Free energy of the spin-½ Ising antiferromagnet in a tilted field on the bow-tie lattice at T = 2

The infinite bow-tie lattice has sites A and B in each cell (x,y). The bonds are A–A(1,0), A–B, A–B(−1,0), A–B(0,−1), A–B(−1,−1) and their translates, where a bare letter means cell 0. Each site has Pauli matrices X, Y, Z, and H is the sum of ZᵢZⱼ over bonds and −2 Xᵢ − 2 Zᵢ over sites. Bound f = −T ln tr e^(−H/T) per site.

Bounds are rounded outwards (lower ones down, upper ones up). Gaps and their scale Δ come from the printed numbers, and Δ is rounded up.

Cover the lattice with copies of a tile of N sites. The product of their Gibbs states gives Nf ≤ −T ln tr e^(−H_tile/T) + ⟨cut bonds⟩ (Gibbs–Bogoliubov). For a lower bound, put bonds related by H's symmetries in one class, and divide each coupling in the tile by the share of its class that the tiles keep. H is then the mean of that tiling's symmetric images, and as f is concave in H, Nf is at least the scaled tile's free energy.

The tile 1 = A, 2 = B has these levels.
on ↑↑, ↑↓, ↓↑, ↓↓, [−3, −2, −2, 0; −2, −1, 0, −2; −2, 0, −1, −2; 0, −2, −2, 5] gives −5.283, −1, 0.030, 6.252
With them unrounded, the trace is e^(2.641336) + e^(1/2) + e^(−0.01514) + e^(−3.126) ≈ 16.7095, and the cut bonds add 0.92944, so f ≤ −2.3512. It lacks a class of bond, and so gives no lower bound.

The tile 1 = B(0,−1), 2 = A, 3 = B, 4 = A(1,0), repeated by (2,0) and (1,1), has these levels.
−10.115, −6.689, −1 − 4√2, −5.283, −4.030, −2.185, −1.406, −1 (×2), 0.030, 1.131, −1 + 4√2, 4.985, 6.252, 6.546, 14.764
With them unrounded, the trace is e^(5.06) + e^(3.34) + e^(3.33) + e^(2.64) + e^(2.02) + … ≈ 245.1, and the cut bonds add 0.523, so f ≤ −2.6200. Scaling 1–2, 2–3, 1–4, 2–4, 3–4 by 2 makes the trace e^(5.37) + e^(4.21) + e^(3.83) + e^(2.60) + e^(2.49) + … ≈ 366.35, so f ≥ −2.9518.

These are the bounds from the most compact tiles found, with times that leave out that search.
N | bonds kept | f ≥ | f ≤ | time
2 | 1 of 5 | – | −2.3512 | 0.01 s
4 | 5 of 10 | −2.9518 | −2.6200 | 0.01 s
6 | 8 of 15 | −3.0250 | −2.5932 | 0.02 s
8 | 12 of 20 | −2.9493 | −2.6734 | 0.09 s
10 | 16 of 25 | −2.9597 | −2.6773 | 2 s

Now order the sites by y, then x, then letter. Give each a shield, a few earlier sites, and let h be its bonds to earlier sites plus its field. By strong subadditivity, f is at least the mean over sites of ⟨h⟩ − T[S(site and shield) − S(shield)]. Each term alone is at least −T ln λmax(R), where R is e^(−h/T) traced over the site.
A has the earlier neighbours B(−1,0), A(−1,0), B(0,−1), B(−1,−1), and R has eigenvalues 3.086 (×4), 4.356 (×7), 9.463 (×4), 23.67.
B has the earlier neighbour A, and R has eigenvalues 3.386, 6.231. Its shield then grows by B(−1,0), B(1,−1), B(0,−1).
So −ln(23.67 × 6.231) gives f ≥ −5.00. The Markov entropy decomposition instead minimizes that mean over density matrices that agree wherever their images under H's symmetries overlap, with shields grown to k sites. Its gap to the best tiling's f ≤ −2.6773 is given relative to Δ = 1.44, the most that the best lower bound lets f lie below −T ln 2.
k | unknown averages | f ≥ | gap/Δ | time
1 | 432 | −2.9091 | 16% | 1 s
2 | 432 | −2.8909 | 15% | 1 s
3 | 505 | −2.8708 | 13% | 1 s
4 | 693 | −2.8260 | 10% | 4 s

These are some uncertified averages in the density matrices that attain those bounds.
average | k = 1 | k = 2 | k = 4
⟨ZZ⟩ on A, A(1,0) | −0.059 | −0.141 | −0.171
⟨ZZ⟩ on A, B | −0.283 | −0.241 | −0.176
⟨X⟩ on A | 0.640 | 0.637 | 0.662
⟨Z⟩ on A | 0.065 | 0.061 | 0.001
⟨X⟩ on B | 0.539 | 0.569 | 0.605
⟨Z⟩ on B | 0.383 | 0.400 | 0.494
⟨ZZ⟩ on B(−1,0), B(0,−1) | 0.692 | 0.277 | 0.204
⟨ZZ⟩ on B(−1,0), B(−1,−1) | 0.716 | 0.696 | 0.349
⟨ZZ⟩ on A(−1,0), B(0,−1) | −0.210 | 0.303 | 0.296

With translations as the only lattice symmetry, k = 1 gives −2.9237. For comparison, the high-temperature series −T ln 2 − (21/4)T⁻¹ + 11T⁻² − (273/8)T⁻³ is no bound. It is set beside the bounds on f here.
T | k = 1 ≥ | tiles ≤ | series
8 | −6.172 | −6.025 | −6.096
4 | −3.809 | −3.594 | −3.931
2 | −2.910 | −2.677 | −5.527
1 | −2.661 | −2.462 | −29.068
1/2 | −2.631 | −2.442 | −239.847